Pairing of 18 active protons in orbits of a spherical Nilsson potential: quasi-spin bounds

Above a frozen core, the model keeps seven levels (1s1/2, 0f7/2, 0f5/2, 1p3/2, 1p1/2, 0g9/2, 0g7/2) at ε = 0, 4.3, 7.7, 8.1, 9.6, 11, 15.3 MeV, with room for 1, 4, 3, 2, 1, 5, 4 time-reversed pairs. Of the 18 protons, one in 0f7/2 and one in 0g7/2 stay unpaired (seniority 2), and their fixed energy 19.6 is left out. With p_j pairs in level j, and S₊ = Σ S_j₊ creating a pair in any state,
H = 8.6 p₂ + 15.4 p₃ + 16.2 p₄ + 19.2 p₅ + 22 p₆ + 30.6 p₇ − G S₊S₋, G = 2 MeV.
Bound the lowest energy E in this sector.

Bounds are rounded outwards (lower ones down, upper ones up), and the terms that go into them to the safe side. Gaps come from the printed numbers, unless stated otherwise.

Blocking leaves Ω = 1, 3, 3, 2, 1, 5, 3 places for 8 pairs. The levels are quasi-spins 1/2, 3/2, 3/2, 1, 1/2, 5/2, 3/2, with S_j₊S_j₋ = p_j(Ω_j − p_j + 1). The Fermi sea p = (1, 3, 3, 1, 0, 0, 0) gives E ≤ 88.2 − 2·(1·1 + 3·1 + 3·1 + 1·2) = 70.2. The total quasi-spin is ≤ 9, so its Casimir gives S₊S₋ ≤ 8·11 = 88 and E ≥ 88.2 − 2·88 = −87.8. The state φ that attains 88 fills each level to 4/9, and has energy (4/9)·325.4 − 176 ≤ −31.3.

Pair vibrations (RPA). Close the lowest four levels, with nine pairs and energy 104.4. Let b = S_j₋/√Ω_j above and S_j₊/√Ω_j below. Then b†b is at most the number of excitations and [b, b†] ≤ 1, so Bogoliubov's sum of squares for true bosons, if stable, still bounds H from below. Give the bosons the coupling 0.2, and bound the other 1.8 of G by the Casimir. The modes solve
1/z + 3/(z − 8.6) + 3/(z − 15.4) + 2/(z − 16.2) + 1/(19.2 − z) + 5/(22 − z) + 3/(30.6 − z) = 1/0.2.
At z = 17.85 the left side is at most 0.0561 + 0.3244 + 1.2245 + 1.2122 + 0.7408 + 1.2049 + 0.2353 < 1/0.2, so this chemical potential is stable, and the roots below that are ≤ 0.19, 9.2, 15.78 and 17.85. Their shifts from the closed levels give the zero-point energy, and the missing pair counts at the chemical potential, so E ≥ 104.4 − 17.85 − (0.19 − 0) − (9.2 − 8.6) − (15.78 − 15.4) − (17.85 − 16.2) − 1.8·88 ≥ −74.7.

Schur complement. The state φ draws 8 of 18 places without replacement, so its energy variance is (8·10/17)·[7055.96/18 − (325.4/18)²] ≤ 306.79. Orthogonal to φ the quasi-spin is ≤ 8, so S₊S₋ ≤ 7·10 and H ≥ 88.2 − 2·70 = −51.8. With φ's energy rounded down, the lower root of (−31.38 − E)(−51.8 − E) = 306.79 gives E ≥ −61.9.

Two-level pieces. Write H as a sum of six pieces, each with one step of the spectrum and a share of G, so that E is at least the sum of their minima. With q pairs above level k, a piece is tridiagonal in q, for two quasi-spins that Perron–Frobenius makes maximal.
k | piece | quasi-spins | q | lowest ≥
1 | 8.6 q − 0.22 S₊S₋ | 1/2, 17/2 | 7 to 8 | 42.59
2 | 6.8 q − 0.56 S₊S₋ | 2, 7 | 4 to 8 | −10.72
3 | 0.8 q − 0.08 S₊S₋ | 7/2, 11/2 | 1 to 8 | −3.64
4 | 3 q − 0.32 S₊S₋ | 9/2, 9/2 | 0 to 8 | −18.00
5 | 2.8 q − 0.28 S₊S₋ | 5, 4 | 0 to 8 | −16.48
6 | 8.6 q − 0.54 S₊S₋ | 15/2, 3/2 | 0 to 3 | −40.28
Piece 1 has diagonal (43.04, 51.2) and off-diagonal −0.22·(√80). Shifted by −42.59, its pivots are 0.450, 0.0056 > 0.
Piece 2 has diagonal (0.32, 2.64, 7.2, 14, 23.04) and off-diagonal −0.56·(√200, 18, √336, √224). Shifted by 10.72, its pivots are 11.0, 7.68, 4.69, 2.24, 2.4 > 0.
Piece 6 has diagonal (−34.56, −27.04, −17.36, −5.52) and off-diagonal −0.54·(√192, √252, √180). Shifted by 40.28, its pivots are 5.72, 3.45, 1.63, 2.6 > 0.
Summing all six, E ≥ −46.6.

Barta. No off-diagonal element of H is positive, so E is at least the least local energy Hψ/ψ of any ψ > 0. With the amplitude Π x_j^p_j on each placement of the 8 pairs, Hψ/ψ = Σ 2ε_j p_j − G[8 + (Σ p_j/x_j)(Σ (Ω_j − p_j) x_j)]. For x = 1, 0.847, 0.688, 0.671, 0.609, 0.571, 0.47, the five lowest of the 597 fillings p and the highest are
(1, 3, 3, 1, 0, 0, 0): 88.2 − 2·(8 + 10.3927·5.545) ≥ −43.06
(1, 3, 3, 0, 1, 0, 0): 91.2 − 2·(8 + 10.5445·5.607) ≥ −43.05
(1, 3, 2, 2, 0, 0, 0): 89 − 2·(8 + 10.4296·5.562) ≥ −43.02
(1, 3, 2, 1, 1, 0, 0): 92 − 2·(8 + 10.5813·5.624) ≥ −43.02
(0, 0, 0, 0, 1, 4, 3): 199 − 2·(8 + 15.0303·7.518) ≥ −43.00
(0, 3, 2, 0, 0, 0, 3): 148.4 − 2·(8 + 12.8319·6.494) ≥ −34.27
So E ≥ −43.06.

The projected BCS state (S₁₊ + 0.79 S₂₊ + 0.65 S₃₊ + 0.64 S₄₊ + 0.59 S₅₊ + 0.54 S₆₊ + 0.43 S₇₊)⁸|blocked⟩/8! has a squared norm of about 22.7, the t⁸ coefficient of (1 + t) (1 + 0.6241 t)³ (1 + 0.4225 t)³ (1 + 0.4096 t)² (1 + 0.3481 t) (1 + 0.2916 t)⁵ (1 + 0.1849 t)³. It has ⟨p⟩ ≈ 0.696, 1.75, 1.44, 0.942, 0.428, 1.92, 0.833 and, from unrounded values, Σ 2ε_j⟨p_j⟩ ≤ 128.2812 and ⟨S₊S₋⟩ ≥ 84.01036, so E ≤ 128.2812 − 2·84.01036 ≤ −39.739. Barta's least and greatest local energies Hψ/ψ for a converged ψ > 0 (597 components, 40 ms) give −39.746 ≤ E ≤ −39.745, with ⟨p⟩ ≈ 0.696, 1.75, 1.44, 0.938, 0.424, 1.92, 0.831. That upper bound is a gain of 109.945 MeV on the sea, of which this projected state misses 0.0055%.

The column G = 2 gives the gap from each lower bound above to −39.745, as a share of that gain. The other two use their own gains, and retuned, unrounded bounds.
method | G = 0.5 | G = 2 | G = 8 | time
Casimir | 301% | 44% | 9.4% | <1 ms
bosons | 167% | 32% | 7.1% | 0.2 s
Schur | 268% | 20% | 0.22% | <1 ms
two-level pieces | 73% | 6.2% | 0.35% | 0.1 s
Barta | 44% | 3.0% | 0.16% | 40 ms